Density-matrix bounds for HCS⁻ as S–C–H bends, (10e, 8o)

The model geometry is Cs, with these bond lengths in Å: C–S 1.69; C–H 1.14. Angle: H–C–S 105°. From there the angle S–C–H is set to θ = 90°, 105°, 120°, 135°, 150°, 165° and 180°. At each point H is the Coulomb Hamiltonian of 10 electrons in the 8 natural orbitals of a ¹A′ CASSCF/def2-SVP solution, with 7 inner orbitals (6 a′, 1 a″) kept full. This finite model is defined by its integrals in double precision, and its lower bounds say nothing about the continuum.

Orbitals at 105° (Cs labels; main atomic weights):
1 (a′): on S; S 3s 88%
2 (a′): on C; C 2s 67%, C 2p 15%
3 (a′): σ(C–H); C 2p 57%, H 1s 40%
4 (a′): σ(C–S); S 3p 51%, C 2p 44%
5 (a″): π(C–S); S 3p 70%, C 2p 29%
6 (a″): π*(C–S); C 2p 70%, S 3p 29%
7 (a′): σ*(C–S); S 3p 38%, C 2p 35%
8 (a′): σ*(C–H); H 1s 48%, C 2p 36%

E(θ) is H's lowest singlet eigenvalue, in millihartree (mEh) from −435.717 hartree. The correlation energy will mean its depth below the restricted Hartree–Fock solution of H that is reached from Φ, the closed-shell determinant of these orbitals with most weight in that state. How do the lower bounds hold up along this path, and do MP2 or coupled cluster fall below them?

Energy bounds are rounded outwards (lower ones down, upper ones up), and MP2, CCSD and CCSD(T) energies towards E. The bounds' gaps, and the percentages that follow, come from the printed numbers.

⟨H⟩ is linear in the one- and two-electron density matrices (the moments), so its minimum under conditions that every state obeys is a lower bound, here certified in interval arithmetic. The minimizing moments are called the optimum. With annihilators a, occupations n = a†a and their total N, ⟨B†B⟩ ≥ 0 for any linear combination B of monomials aa (D), a†a† (Q) or a†a (G). For aaa (T1) or a†aa (T2), the three-electron terms cancel in ⟨B†B + BB†⟩ ≥ 0. The moments are spin-invariant, and obey the sum rules ⟨X(N − 10)⟩ = ⟨XS_z⟩ = 0 for X = 1 or a†a.

Full CI gives the trial state Ψ (¹A′), which is numerically exact, so the gaps below are the lower bounds' own slack.
θ | natural occupations | weight of Φ | correlation energy | E ≤
90° | 2.00 1.98 1.97 1.97 1.94 0.08 0.04 0.03 | 0.93 | 81.7 | −73.347
105° | 2.00 1.98 1.97 1.97 1.94 0.08 0.03 0.03 | 0.93 | 80.0 | −82.292
120° | 2.00 1.98 1.97 1.97 1.94 0.08 0.03 0.03 | 0.93 | 78.9 | −75.472
135° | 2.00 1.98 1.97 1.97 1.94 0.08 0.04 0.02 | 0.93 | 78.4 | −57.079
150° | 2.00 1.98 1.97 1.96 1.94 0.08 0.04 0.02 | 0.93 | 78.0 | −31.905
165° | 2.00 1.98 1.97 1.96 1.94 0.08 0.04 0.02 | 0.93 | 76.4 | −7.352
180° | 2.00 1.98 1.97 1.97 1.94 0.09 0.04 0.02 | 0.93 | 73.1 | 5.202

Lower bounds, with each gap as a share of the correlation energy:
θ | DQ | DQG | DQG+T1 | DQG+T1+T2
90° | −365 (357%) | −82.34 (11%) | −78.09 (5.8%) | −73.731 (0.47%)
105° | −359 (346%) | −91.42 (11%) | −87.11 (6.0%) | −82.663 (0.46%)
120° | −344 (340%) | −85.04 (12%) | −80.45 (6.3%) | −75.844 (0.47%)
135° | −321 (337%) | −67.37 (13%) | −62.34 (6.7%) | −57.471 (0.50%)
150° | −293 (335%) | −43.03 (14%) | −37.55 (7.2%) | −32.325 (0.54%)
165° | −266 (339%) | −19.24 (16%) | −13.32 (7.8%) | −7.793 (0.58%)
180° | −230 (322%) | −7.19 (17%) | −1.00 (8.5%) | 4.771 (0.59%)
mean seconds | 0.1 | 0.2 | 0.5 | 4.4

Next is the DQG optimum, uncertified. An eigenvalue is the least value of a condition's mean square over B with coefficients of norm 1 (– if above −10⁻⁵).
θ | DQG gap | largest difference from Ψ's occupations | T1 eigenvalue | T2 eigenvalue | gap closed by T1
90° | 8.993 | 0.019 | −0.0057 | −0.0090 | 47%
105° | 9.128 | 0.021 | −0.0055 | −0.0085 | 47%
120° | 9.568 | 0.023 | −0.0055 | −0.0087 | 48%
135° | 10.291 | 0.026 | −0.0062 | −0.010 | 49%
150° | 11.125 | 0.027 | −0.0070 | −0.012 | 49%
165° | 11.888 | 0.025 | −0.0077 | −0.014 | 50%
180° | 12.392 | 0.018 | −0.0083 | −0.015 | 50%

At 105°, Ψ has the leading weights |22222000⟩ 0.933, |22220200⟩ 0.020, |22211110⟩ 0.015 (digits are occupations of that point's natural orbitals, in order). The DQG optimum violates T1, for example on orbitals 2 [on C], 3 [σ(C–H)], 4 [σ(C–S)], 7 [σ*(C–S)] and 8 [σ*(C–H)]. Take B₁ = a₇↑a₄↑a₂↑ and B₂ = a₈↑a₄↑a₃↑ (braces are anticommutators).
rounded mean of | Ψ | DQG
{B₁†, B₁} = n₂↑n₄↑n₇↑ + (1−n₂↑)(1−n₄↑)(1−n₇↑) = 1 − n₂↑ − n₄↑ − n₇↑ + n₂↑n₄↑ + n₂↑n₇↑ + n₄↑n₇↑ | 0.0016 | 0.0009
{B₂†, B₂} = n₃↑n₄↑n₈↑ + (1−n₃↑)(1−n₄↑)(1−n₈↑) | 0.0010 | −0.0002
{B₁†, B₂} = [n₄↑ + (1−n₄↑)]a†₂↑a†₇↑a₈↑a₃↑ = a†₂↑a†₇↑a₈↑a₃↑ | −0.0004 | −0.0016
The last column's −0.0002 for B₂ is already impossible, and the cross term makes it worse. For B = B₁ + B₂, ⟨B†B + BB†⟩ = 0.0009 − 0.0002 − 2×0.0016 = −0.0025, against 0.0018 in Ψ. Alone, this 2×2 block gives E ≥ −91.31, closing 1.2% of the gap.

That optimum also violates T2, for example on orbitals 4 [σ(C–S)], 6 [π*(C–S)] and 7 [σ*(C–S)]. For B = a†₆↓a₇↑a₄↑, {B†, B} = n₄↑(1−n₆↓)n₇↑ + (1−n₄↑)n₆↓(1−n₇↑) = n₆↓ − n₄↑n₆↓ + n₄↑n₇↑ − n₆↓n₇↑ has the mean 0.0021 in Ψ, but −0.0012 in that optimum. Alone, this inequality gains next to nothing.

At 180°, where the DQG gap is largest in mEh, Ψ has the leading weights |22222000⟩ 0.928, |22220200⟩ 0.020, |22211110⟩ 0.012. The DQG optimum violates T1, for example on orbitals 2 [σ(C–H)], 6 [π*(C–S)] and 8 [σ*(C–S, C–H)]. For B = a₈↑a₆↑a₂↓, {B†, B} = n₂↓n₆↑n₈↑ + (1−n₂↓)(1−n₆↑)(1−n₈↑) = 1 − n₂↓ − n₆↑ − n₈↑ + n₂↓n₆↑ + n₂↓n₈↑ + n₆↑n₈↑ has the mean 0.004 in Ψ, but −0.002 in that optimum. Alone, this inequality gives E ≥ −7.09, closing 0.8% of the gap.

That optimum also violates T2, for example on orbitals 2 [σ(C–H)], 3 [C 2pπ] and 8 [σ*(C–S, C–H)]. Take B₁ = a†₂↑a₈↑a₃↑ and B₂ = a†₃↓a₈↑a₂↓.
rounded mean of | Ψ | DQG
{B₁†, B₁} = (1−n₂↑)n₃↑n₈↑ + n₂↑(1−n₃↑)(1−n₈↑) = n₂↑ − n₂↑n₃↑ − n₂↑n₈↑ + n₃↑n₈↑ | 0.0190 | 0.0217
{B₂†, B₂} = n₂↓(1−n₃↓)n₈↑ + (1−n₂↓)n₃↓(1−n₈↑) | 0.0056 | 0.0010
{B₁†, B₂} = [n₈↑ + (1−n₈↑)]a†₃↑a†₃↓a₂↓a₂↑ = a†₃↑a†₃↓a₂↓a₂↑ | 0.0061 | 0.0086
In the last column the cross term's size exceeds the Cauchy–Schwarz limit √(0.0217×0.0010) = 0.0047. For B = B₁ − 2B₂, ⟨B†B + BB†⟩ = 0.0217 + 4×0.0010 − 4×0.0086 = −0.0087, against 0.0170 in Ψ. Alone, this 2×2 block gives E ≥ −7.13, closing 0.5% of the gap.

MP2, CCSD (iterated from the CISD amplitudes) and CCSD(T) are floating-point values for the same H, on the restricted Hartree–Fock solution that Φ relaxes to.
θ | HOMO–LUMO gap (hartree) | MP2 | CCSD | CCSD(T)
90° | 0.52 | −55.7 | −71.1 | −72.87
105° | 0.49 | −64.3 | −80.2 | −81.83
120° | 0.47 | −57.1 | −73.50 | −75.01
135° | 0.44 | −38.1 | −55.11 | −56.61
150° | 0.42 | −12.4 | −29.95 | −31.42
165° | 0.40 | 12.0 | −5.38 | −6.83
180° | 0.39 | 24.4 | 7.20 | 5.78
All the values shown lie above the upper bounds, and so above E.

One point's lower bound and another's upper bound enclose E(180°) − E(105°), which the trial energies put at 87.494.
conditions | at least | at most | width over that
DQG | −7.19 − (−82.292) = 75.102 | 5.202 − (−91.42) = 96.622 | 25%
DQG+T1 | −1.00 − (−82.292) = 81.292 | 5.202 − (−87.11) = 92.312 | 13%
DQG+T1+T2 | 4.771 − (−82.292) = 87.063 | 5.202 − (−82.663) = 87.865 | 0.92%
DQG+T1 proves that 105° is the lowest of these points in this orbital space, whereas DQG cannot rule out 90° or 120°.